A ±J spin glass on the Shastry–Sutherland lattice, repeating every 24 sites

The infinite Shastry–Sutherland lattice has sites (1,−2), (−2,−1), (2,1), (−1,2), repeated with periods (6,0) and (0,6), with metric R² = x² + y². Spins σ = ±1 have H = −Σ J σσ′, with bonds on the pairs at R² = 8 and those at 10. The couplings have periods (18,0) and (0,12). A cell's sites are a (1,−2), b (7,−2), c (13,−2), d (−2,−1), e (4,−1), f (10,−1), g (2,1), h (8,1), i (14,1), j (−1,2), k (5,2), l (11,2), m (1,4), n (7,4), o (13,4), p (−2,5), q (4,5), r (10,5), s (2,7), t (8,7), u (14,7), v (−1,8), w (5,8), x (11,8). Two letters name a bond, which may cross into the next cell. Unless listed, J = 1.

Sample 1: J = −1 on ad, bw, cf, ci, cx, eg, ek, fh, fx, gj, gk, gm, hk, il, jm, jp, kn, kq, lr, mp, ms, nr, op, pu, pv, qs, tx.
Sample 2: J = −1 on ad, av, cd, cf, eg, ek, fl, fx, gj, gm, hk, hl, hn, il, io, kq, lo, mq, nt, or, qw, sv, sw, tw, tx.
Sample 3: J = −1 on bw, ci, cx, fl, gk, hn, jp, ms, nr, ou, pv, qw, sv, sw.
Sample 4: J = −1 on as, bf, bh, bt, cu, dv, ew, gk, hn, mp, nt, ou, uv.

Bound each sample's ground-state energy per cell, E₀, over all configurations of the infinite lattice.

Per cell, E = −S + 2W, where S is the sum of the strengths |J|, and W is that sum over the broken (positive) terms. A loop with a negative product of J is frustrated: it must break a bond. If such loops are weighted so that those through each term add to at most its strength, their total weight is at most W. Those tried here repeat no letter, and loops must close in the infinite lattice.

Sample 1 has S = 60. Its shortest candidates have 3 terms (adv, aeg, bew, bfh, btw, cdi, cfx, cux, egk, fhl, gjm, ilo, jmp, lor, nrt, qsw, rtx), and the best weights give W ≥ 10. Breaking ad, bw, cd, cx, eg, fh, jm, lo, qs, rt in every cell would pay for these, but gives cfli no break. Allowing up to 4, 5 terms (23, 55 candidates) gives 11, 12.
The certificate puts weight 1 on bfh, lor, rtx; 1/2 on aeg, btw, bew, cux, cdi, cfx, egk, gjm, jmp, advs, cfli, gkqm, mqws, mpvs, agjdv, aewqs, adcuv, nqswt. So E₀ ≥ −60 + 2·12 = −36.
Setting σ = +1 only on c, d, i, j, k, o, r, s, u, v, x breaks as, av, bw, ci, cx, eg, fh, gm, lo, mp, rt, sw, so W = 12 and E₀ = −36. The shortest loops proved 83% of W.

Sample 2 has S = 60. Its shortest candidates have 3 terms (aeg, btw, cdi, ilo, knq, mqs, nrt, rtx), and the best weights give W ≥ 7. Breaking ae, bt, cd, il, kn, mq, rt in every cell would pay for these, but gives hkqn no break. Allowing up to 4 terms (22 candidates) gives 9.
The certificate puts weight 1 on aeg, btw, knq, mqs, nrt, cdvu, cfli, ijpo, orxu. So E₀ ≥ −60 + 2·9 = −42.
Setting σ = +1 only on a, c, g, k, l, n, q, r, s, x breaks ae, ci, cu, io, kq, ms, rt, tw, ux, so W = 9 and E₀ = −42. The shortest loops proved 78% of W.

Sample 3 has S = 60. Its shortest candidates have 3 terms (asv, bew, btw, cdi, cfx, cux, egk, fhl, hkn, jmp, mqs, nrt, opu, puv), and the best weights give W ≥ 11. Breaking as, bw, cd, cx, eg, fh, hk, jm, mq, nr, pu in every cell would pay for these, but gives aekg no break. Allowing up to 4 terms (28 candidates) gives 12.
The certificate puts weight 1 on asv, bew, cdi, cfx, egk, fhl, hkn, jmp, mqs, nrt, puv, orxu. So E₀ ≥ −60 + 2·12 = −36.
Setting σ = +1 only on k, n, q, s breaks as, bw, ci, cx, ek, fl, hk, jp, mq, nt, ou, pv, so W = 12 and E₀ = −36. The shortest loops proved 92% of W. A ground state can break terms with spare strength only at zero density, and here these are ad, ae, ag, bf, bh, bt, cu, dj, dv, gj, gm, ij, il, io, kq, lo, lr, nq, op, qw, sw, tw, tx.

Sample 4 has S = 60. Its shortest candidates have 3 terms (adv, asv, bew, btw, cux, egk, hkn, jmp, nrt, opu, puv), and the best weights give W ≥ 8. Breaking av, bw, cu, eg, hk, jm, nr, pu in every cell would pay for these, but gives aekg no break. Allowing up to 4, 5, 6, 7, 8, 9, 10 terms (23, 41, 95, 201, 478, 1185, 2921 candidates) gives 9, 9, 9, 19/2, 19/2, 19/2, 10.
The certificate puts weight 1/2 on asv, btw, bew, egk, hkn, jmp, nrt, opu, puv, bekh, cfxu, gkqm, gjpm, hlrn, nqwt, aewsv, cidvu, ortxu, cdvporx, adcxrlijms. So E₀ ≥ −60 + 2·10 = −40.
Setting σ = +1 only on b, t, u, x, and reversing all spins with each step of (0,12), breaks av, be, cu, gk, hn, mp, pu, rt, rx, tw, so W = 10 and E₀ = −40. The shortest loops proved 80% of W.

All this took 2 s.